Bose–Hubbard model on the rhombic chain at filling 2

Each site of the infinite rhombic chain (each hub A is linked to the next through two B sites in parallel) holds any number of bosons, n = b†b. An A site (1/3 of all) has 4 neighbours, and a B site has 2 neighbours.
H = −Σ_⟨ij⟩ K_ij + Σ u_i, with K_ij = b_i†b_j + h.c. and u = 20n(n − 1).
Bound e, the lowest energy per site at mean density ⟨n⟩ = 2.

Bounds and percentage ranges are rounded outwards (lower ends down, upper ends up). Gaps and other percentages come from the printed numbers.

Anderson's bound writes H as a sum of overlapping cluster Hamiltonians h, each at least its lowest level. A chemical potential handles the density: replacing u by v = u − 60n shifts e by −120. Each h conserves N = Σ n, so small N can be diagonalized (levels at or near the minimum are rounded down, to certified floors). For the tail of large N, h is bounded by a sum of one-site floors, since ±K_ij ≤ n_i + n_j.
A bond, from A to B, has h = −K₁₂ + ¼v₁ + ½v₂. On |0, 4⟩, |1, 3⟩, |2, 2⟩, |3, 1⟩, |4, 0⟩ it is [0, −2, 0, 0, 0; −2, −45, −√6, 0, 0; 0, −√6, −60, −√6, 0; 0, 0, −√6, −45, −2; 0, 0, 0, −2, 0]. For N = 0…4 the lowest levels are 0, −30.066, −45.446, −55.813, −60.7645. For whole n the floor is 5n² − 21n ≥ 5n − 33 on A and 10n² − 41n ≥ 5n − 52 on B, so h ≥ 5N − 85, which is at least −60 from N = 5 on. So e ≥ 120 + 4/3 × (−60.7645) ≥ 38.980.

For the star of bonds around an A site, let h be 0.9u − 52.4n at the centre, plus the mean of 0.48u − 26.4n − 2.28K over its 4 neighbours. For N = 0…13 the lowest levels are 0, −52.428, −69.06, −76.008, −82.773, −89.352, −95.726, −98.086, −100.129, −101.859, −103.2402, −101.059, −98.41, −95.315. For whole n the floor is 18n² − 72.68n ≥ 3n − 79.36 on the centre and 2.4n² − 9.57n ≥ 3n − 16.11 on each of 4 tips, so h ≥ 3N − 143.8, which is at least −101.8 from N = 14 on.
For the star of bonds around a B site, let h be 0.76u − 44.8n at the centre, plus the mean of 0.05u − 2.8n − 0.86K over its 2 neighbours. For N = 0…10 the lowest levels are 0, −44.809, −59.257, −60.772, −62.181, −62.744, −63.1162, −62.72, −62.065, −60.703, −59.028. For whole n the floor is 15.2n² − 60.86n ≥ 1.5n − 63.92 on the centre and 0.5n² − 2.33n ≥ 1.5n − 7.32 on each of 2 tips, so h ≥ 1.5N − 78.56, which is at least −62.06 from N = 11 on.
The stars add up to H with u replaced by u − 58n, so e ≥ 116 + 1/3 × (−103.2402) + 2/3 × (−63.1162) ≥ 39.509.

Trial states bound e from above. The best Gutzwiller product of one-site states that was found has n = 2. On-site energy 40 and hopping 0 give e ≤ 40.000. Products of clusters of 2 and 1 sites, holding 1/4 of the bonds, give 39.901. A pair gas starts from n = 2 everywhere, with energy 40. Exciting a bond to (|3, 1⟩ + |1, 3⟩)/√2 costs Δ = 40, with matrix element τ = 2√3. Let ψ be the square root of a distribution that excites disjoint bonds with weight y² each, y = 0.084. As ψ ≥ 0 and no off-diagonal element of H is positive, other hops can be dropped, and a bond that is excited with probability w adds at most w(Δ − 2τ/y). The monomer–dimer recursion gives w ≥ 0.006816. With 4/3 bonds per site that adds at most −0.386, so e ≤ 39.614. Matrix-product states of bond dimension 2, 4, 8 and 12 give 39.826, 39.627, 39.593 and 39.593.

In the table, a cluster's bonds first have equal weights within a class, each with its share of its ends. Then each u, n and bond gets its own weight. The chemical potential is optimized for every entry. Sectors up to the listed N (lower for a row's smaller clusters) are certified one by one, on symmetric states, which hold the lowest level by Perron–Frobenius. A double star is a bond and every bond that touches it. 'With all neighbours' adds every adjacent site, and all bonds among them. An asterisk means that the tail's floor is reached, so a higher N could do better. Gaps from the reweighted bounds to 39.593 are relative to T = 0.834, the size of the hopping energy in the matrix-product state.
clusters | sites | N ≤ | states in the largest sector | e ≥ (equal) | e ≥ (reweighted) | gap | seconds
bonds | 2 | 24 | 25 | 38.980 | 38.980 | 74% | 0.1
4-rings | 4 | 12 | 140 | 39.448 | 39.448 | 17% | 0.2
stars | 5, 3 | 14 | 241 | 39.421 | 39.509 | 10% | 0.5
double stars | 6 | 26 | 36101 | 39.467 | 39.564* | 3.5% | 68
bonds with all neighbours | 6 | 21 | 20020 | 39.500 | 39.571* | 2.6% | 16

For the bonds with all neighbours, leaving the weights of n, of u or of the bonds unoptimized gives 39.516, 39.507 or 39.529. With all weights free, also making equivalent sites agree on every P(n) up to n = 5 gives 39.572. Thus 39.572 ≤ e ≤ 39.593, and the Gutzwiller bound is too high by 48% to 52% of T.

With the hopping scaled by s, using reweighted stars:
s | e ≥ | Gutzwiller e ≤ | its largest |⟨b⟩|
1/4 | 39.973 | 40.000 | 0
1/2 | 39.888 | 40.000 | 0
3/4 | 39.736 | 40.000 | 0
5/4 | 39.201 | 40.000 | 0
3/2 | 38.809 | 39.988 | 0.42
2 | 37.782 | 39.407 | 0.93
As e is concave in s, the true hopping energy at s = 1 is at least (38.809 − 39.593)/0.5 = −1.568 and at most (39.593 − 39.888)/0.5 = −0.59.